Pairing of 13 active spin-½ atoms in shells of a 2:1 prolate trap: quasi-spin bounds

The model keeps six levels at ε = 0, 1, 2, 3, 4, 5 (in model units), with room for 1, 1, 3, 3, 6, 6 time-reversed pairs. Of the 13 spin-½ atoms, one in level 6 stays unpaired (seniority 1), and its fixed energy 5 is left out. With p_j pairs in level j, and S₊ = Σ S_j₊ creating a pair in any state,
H = 2 p₂ + 4 p₃ + 6 p₄ + 8 p₅ + 10 p₆ − G S₊S₋, G = 0.25.
Bound the lowest energy E in this sector.

Bounds are rounded outwards (lower ones down, upper ones up), and the terms that go into them to the safe side. Gaps come from the printed numbers, unless stated otherwise.

Blocking leaves Ω = 1, 1, 3, 3, 6, 5 places for 6 pairs. The levels are quasi-spins 1/2, 1/2, 3/2, 3/2, 3, 5/2, with S_j₊S_j₋ = p_j(Ω_j − p_j + 1). The Fermi sea p = (1, 1, 3, 1, 0, 0) gives E ≤ 20 − 0.25·(1·1 + 1·1 + 3·1 + 1·3) = 18. The total quasi-spin is ≤ 19/2, so its Casimir gives S₊S₋ ≤ 6·14 = 84 and E ≥ 20 − 0.25·84 = −1. The state φ that attains 84 fills each level to 6/19, and has energy (6/19)·130 − 21 ≤ 20.06.

Cauchy–Schwarz. With weights w = 0.1, 0.1, 0.19, 0.18, 0.26, 0.17 of sum 1, S₊S₋ ≤ Σ S_j₊S_j₋/w_j, so H ≥ Σ f_j(p_j) with convex f_j:
f₁ = −(0.25/0.1) p(2 − p), increments −2.50
f₂ = 2 p − (0.25/0.1) p(2 − p), increments −0.50
f₃ = 4 p − (0.25/0.19) p(4 − p), increments 0.05, 2.68, 5.32
f₄ = 6 p − (0.25/0.18) p(4 − p), increments 1.83, 4.61, 7.39
f₅ = 8 p − (0.25/0.26) p(7 − p), increments 2.23, 4.15, 6.08, 8.00, 9.92, 11.85
f₆ = 10 p − (0.25/0.17) p(6 − p), increments 2.65, 5.59, 8.53, 11.47, 14.41
The 6 smallest increments end at 2.65 (next: 2.68) and give p = (1, 1, 1, 1, 1, 1), so E ≥ −2.5 − 0.5 + 0.052 + 1.833 + 2.23 + 2.647 ≥ 3.76.

Pair vibrations (RPA). Close the lowest three levels, with five pairs and energy 14. Let b = S_j₋/√Ω_j above and S_j₊/√Ω_j below. Then b†b is at most the number of excitations and [b, b†] ≤ 1, so Bogoliubov's sum of squares for true bosons, if stable, still bounds H from below. Give the bosons the coupling 0.1, and bound the other 0.15 of G by the Casimir. The modes solve
1/z + 1/(z − 2) + 3/(z − 4) + 3/(6 − z) + 6/(8 − z) + 5/(10 − z) = 1/0.1.
At z = 5.216 the left side is at most 0.1918 + 0.3110 + 2.4672 + 3.8266 + 2.1552 + 1.0452 < 1/0.1, so this chemical potential is stable, and the roots below that are ≤ 0.106, 2.116 and 4.685. Their shifts from the closed levels give the zero-point energy, and the extra pair counts at the chemical potential, so E ≥ 14 + 5.216 − (0.106 − 0) − (2.116 − 2) − (4.685 − 4) − 0.15·84 ≥ 5.70.

Two-level pieces. Write H as a sum of five pieces, each with one step of the spectrum and a share of G, so that E is at least the sum of their minima. With q pairs above level k, a piece is tridiagonal in q, for two quasi-spins that Perron–Frobenius makes maximal.
k | piece | quasi-spins | q | lowest ≥
1 | 2 q − 0.0025 S₊S₋ | 1/2, 9 | 5 to 6 | 9.822
2 | 2 q − 0.025 S₊S₋ | 1, 17/2 | 4 to 6 | 6.504
3 | 2 q − 0.095 S₊S₋ | 5/2, 7 | 1 to 6 | −1.288
4 | 2 q − 0.1 S₊S₋ | 4, 11/2 | 0 to 6 | −3.731
5 | 2 q − 0.0275 S₊S₋ | 7, 5/2 | 0 to 5 | −1.588
Piece 1 has diagonal (9.8225, 11.805) and off-diagonal −0.0025·(√78). Shifted by −9.822, its pivots are 0.000500, 1.0 > 0.
Piece 2 has diagonal (6.55, 8.325, 10.2) and off-diagonal −0.025·(√130, 12). Shifted by −6.504, its pivots are 0.0460, 0.0547, 2.1 > 0.
Piece 3 has diagonal (0.195, 0.77, 1.725, 3.06, 4.775, 6.87) and off-diagonal −0.095·(√130, √288, √396, 20, √270). Shifted by 1.288, its pivots are 1.48, 1.27, 0.961, 0.630, 0.336, 0.90 > 0.
Summing all five, E ≥ 9.71.

Barta. No off-diagonal element of H is positive, so E is at least the least local energy Hψ/ψ of any ψ > 0. With the amplitude Π x_j^p_j on each placement of the 6 pairs, Hψ/ψ = Σ 2ε_j p_j − G[6 + (Σ p_j/x_j)(Σ (Ω_j − p_j) x_j)]. For x = 1, 0.89, 0.73, 0.39, 0.27, 0.21, the five lowest of the 192 fillings p and the highest are
(1, 1, 3, 1, 0, 0): 20 − 0.25·(6 + 8.798·3.45) ≥ 10.91
(1, 1, 1, 3, 0, 0): 24 − 0.25·(6 + 11.186·4.13) ≥ 10.95
(1, 1, 0, 3, 1, 0): 28 − 0.25·(6 + 13.52·4.59) ≥ 10.98
(1, 1, 2, 2, 0, 0): 22 − 0.25·(6 + 9.992·3.79) ≥ 11.03
(0, 0, 0, 0, 1, 5): 58 − 0.25·(6 + 27.514·6.6) ≥ 11.10
(0, 0, 3, 0, 0, 3): 42 − 0.25·(6 + 18.396·5.1) ≥ 17.04
So E ≥ 10.91.

The projected BCS state (S₁₊ + 0.71 S₂₊ + 0.45 S₃₊ + 0.26 S₄₊ + 0.16 S₅₊ + 0.12 S₆₊)⁶|blocked⟩/6! has a squared norm of about 0.0139, the t⁶ coefficient of (1 + t) (1 + 0.5041 t) (1 + 0.2025 t)³ (1 + 0.0676 t)³ (1 + 0.0256 t)⁶ (1 + 0.0144 t)⁵. It has ⟨p⟩ ≈ 0.901, 0.818, 1.89, 1.01, 0.921, 0.454 and, from unrounded values, Σ 2ε_j⟨p_j⟩ ≤ 27.1978 and ⟨S₊S₋⟩ ≥ 58.4598, so E ≤ 27.1978 − 0.25·58.4598 ≤ 12.583. Barta's least and greatest local energies Hψ/ψ for a converged ψ > 0 (192 components, 30 ms) give 12.554 ≤ E ≤ 12.555, with ⟨p⟩ ≈ 0.902, 0.819, 1.90, 1.01, 0.944, 0.420. That upper bound is a gain of 5.445 on the sea, of which this projected state misses 0.51%.

The column G = 0.25 gives the gap from each lower bound above to 12.555, as a share of that gain. The other two use their own gains, and retuned, unrounded bounds.
method | G = 0.0625 | G = 0.25 | G = 1 | time
Casimir | 2859% | 249% | 34% | <1 ms
Cauchy–Schwarz | 1044% | 162% | 49% | 90 ms
bosons | 26% | 126% | 22% | 0.2 s
two-level pieces | 435% | 52% | 2.6% | 0.1 s
Barta | 262% | 30% | 1.1% | 40 ms